Kerr modes with pair creation on an infinite stub chain

The a are boson annihilation operators, with no limit on the numbers n = a†a. H is the sum of h over all shifts of the site numbers by multiples of 3. Enclose the ground-state energy per cell, e₀, for
  (a) h = a₁†a₁ + a₂†a₂ + a₃†a₃ + 2a₁†²a₁² + 2a₂†²a₂² + 3a₃†²a₃² − (4a₁a₂ + 2a₁a₃ + 8a₁² + 6a₂² + 4a₃a₄ + 8a₃² + h.c.)
  (b) h = −2a₁†a₁ + 2a₂†a₂ − 2a₃†a₃ + a₁†²a₁² + a₂†²a₂² + a₃†²a₃² − (3a₁a₂ + 2a₁a₃ + 4a₁² + 3a₂² + 3a₃a₄ + h.c.)
  (c) h = −8a₁†a₁ + 2a₃†a₃ + a₁†²a₁² + 3a₂†²a₂² + 2a₃†²a₃² − (a₁a₂ + 6a₁a₃ + 8a₁² + 6a₂² + a₃a₄ + 6a₃² + h.c.)
  (d) h = 6a₁†a₁ + a₂†a₂ + 6a₃†a₃ + a₁†²a₁² + 3a₂†²a₂² + a₃†²a₃² − (6a₁a₂ + 4a₁a₃ + 3a₁² + 3a₂² + 6a₃a₄ + 6a₃² + h.c.)

Bounds are rounded outwards (lower ones down, upper ones up). Percentages come from the rounded numbers as printed.

(a) With |A|² = A†A, put each term that changes the n's into a square:
  4|a₁ − a₂†|² = 4 + 4a₁†a₁ + 4a₂†a₂ − (4a₁a₂ + h.c.)
  2|a₁ − a₃†|² = 2 + 2a₁†a₁ + 2a₃†a₃ − (2a₁a₃ + h.c.)
  (1/3)|4a₃ − 3a₄†|² = 3 + (16/3)a₃†a₃ + 3a₄†a₄ − (4a₃a₄ + h.c.)
  (4/3)|−6 + a₁²|² = 48 + (4/3)a₁†²a₁² − (8a₁² + h.c.)
  (3/2)|−4 + a₂²|² = 24 + (3/2)a₂†²a₂² − (6a₂² + h.c.)
  2|−4 + a₃²|² = 32 + 2a₃†²a₃² − (8a₃² + h.c.)
Since a†²a² = n(n − 1), what is left, up to shifts, is −113 and a function of each whole number n:
  (2/3)n₁(n₁ − 1) − 8n₁ ≥ −28, at n₁ = 6
  (1/2)n₂(n₂ − 1) − 3n₂ ≥ −6, at n₂ = 3
  n₃(n₃ − 1) − (19/3)n₃ ≥ −40/3, at n₃ = 4
The squares are nonnegative, so adding all this gives e₀ ≥ −481/3 ≥ −160.3334.

For an upper bound, take coherent states with α = (2.5, 2, 2) in every cell, which replace each a and a† by its α. Then ⟨h⟩ = 6.25 + 4 + 4 + 2·39.0625 + 2·16 + 3·16 − 8·5 − 4·5 − 16·6.25 − 12·4 − 8·5 − 16·4 = −139.625.

Hence −160.3334 ≤ e₀ ≤ −139.625, a gap of 15% of the trial energy's depth below the vacuum (at 0).

(b) Take
  (1/4)|3a₁ − 4a₂†|² = 4 + (9/4)a₁†a₁ + 4a₂†a₂ − (3a₁a₂ + h.c.)
  (1/6)|3a₁ − 4a₃†|² = 8/3 + (3/2)a₁†a₁ + (8/3)a₃†a₃ − (2a₁a₃ + h.c.)
  (1/4)|4a₃ − 3a₄†|² = 9/4 + 4a₃†a₃ + (9/4)a₄†a₄ − (3a₃a₄ + h.c.)
  (1/2)|−8 + a₁²|² = 32 + (1/2)a₁†²a₁² − (4a₁² + h.c.)
  (3/4)|−4 + a₂²|² = 12 + (3/4)a₂†²a₂² − (3a₂² + h.c.)
What is left, up to shifts, is −635/12 and
  (1/2)n₁(n₁ − 1) − 8n₁ ≥ −36, at n₁ = 8
  (1/4)n₂(n₂ − 1) − 2n₂ ≥ −5, at n₂ = 4
  n₃(n₃ − 1) − (26/3)n₃ ≥ −70/3, at n₃ = 5
So e₀ ≥ −469/4 = −117.25.

For an upper bound, take coherent states with α = (2.8, 2, 2) in every cell. Then ⟨h⟩ = −2·7.84 + 2·4 − 2·4 + 61.4656 + 16 + 16 − 6·5.6 − 4·5.6 − 8·7.84 − 6·4 − 6·5.6 = −98.5344.

Hence −117.25 ≤ e₀ ≤ −98.5344, a gap of 19% of the trial energy's depth below the vacuum (at 0).

(c) Take
  (1/2)|a₁ − 2a₂†|² = 2 + (1/2)a₁†a₁ + 2a₂†a₂ − (a₁a₂ + h.c.)
  (2/5)|3a₁ − 5a₃†|² = 10 + (18/5)a₁†a₁ + 10a₃†a₃ − (6a₁a₃ + h.c.)
  (1/2)|2a₃ − a₄†|² = 1/2 + 2a₃†a₃ + (1/2)a₄†a₄ − (a₃a₄ + h.c.)
  (2/3)|−12 + a₁²|² = 96 + (2/3)a₁†²a₁² − (8a₁² + h.c.)
  (3/5)|−5 + 2a₂²|² = 15 + (12/5)a₂†²a₂² − (6a₂² + h.c.)
  |−6 + a₃²|² = 36 + a₃†²a₃² − (6a₃² + h.c.)
What is left, up to shifts, is −319/2 and
  (1/3)n₁(n₁ − 1) − (63/5)n₁ ≥ −627/5, at n₁ = 19
  (3/5)n₂(n₂ − 1) − 2n₂ ≥ −14/5, at n₂ = 2
  n₃(n₃ − 1) − 10n₃ ≥ −30, at n₃ = 5
So e₀ ≥ −3177/10 = −317.7.

For an upper bound, take coherent states with α = (3.8, 1.6, 2.4) in every cell. Then ⟨h⟩ = −8·14.44 + 2·5.76 + 208.5136 + 3·6.5536 + 2·33.1776 − 2·6.08 − 12·9.12 − 16·14.44 − 12·2.56 − 2·9.12 − 12·5.76 = −280.1904.

Hence −317.7 ≤ e₀ ≤ −280.1904, a gap of 13% of the trial energy's depth below the vacuum (at 0).

(d) Take
  |2a₁ − 3a₂†|² = 9 + 4a₁†a₁ + 9a₂†a₂ − (6a₁a₂ + h.c.)
  4|a₁ − a₃†|² = 4 + 4a₁†a₁ + 4a₃†a₃ − (4a₁a₃ + h.c.)
  6|a₃ − a₄†|² = 6 + 6a₃†a₃ + 6a₄†a₄ − (6a₃a₄ + h.c.)
  (3/7)|−7 + a₁²|² = 21 + (3/7)a₁†²a₁² − (3a₁² + h.c.)
  (3/10)|−5 + 2a₂²|² = 15/2 + (6/5)a₂†²a₂² − (3a₂² + h.c.)
  (3/4)|−8 + a₃²|² = 48 + (3/4)a₃†²a₃² − (6a₃² + h.c.)
What is left, up to shifts, is −191/2 and
  (4/7)n₁(n₁ − 1) − 8n₁ ≥ −32, at n₁ = 7
  (9/5)n₂(n₂ − 1) − 8n₂ ≥ −66/5, at n₂ = 3
  (1/4)n₃(n₃ − 1) − 4n₃ ≥ −18, at n₃ = 8
So e₀ ≥ −1587/10 = −158.7.

For an upper bound, take coherent states with α = (2.6, 1.6, 2.8) in every cell. Then ⟨h⟩ = 6·6.76 + 2.56 + 6·7.84 + 45.6976 + 3·6.5536 + 61.4656 − 12·4.16 − 8·7.28 − 6·6.76 − 6·2.56 − 12·7.28 − 12·7.84 = −128.536.

Hence −158.7 ≤ e₀ ≤ −128.536, a gap of 23% of the trial energy's depth below the vacuum (at 0).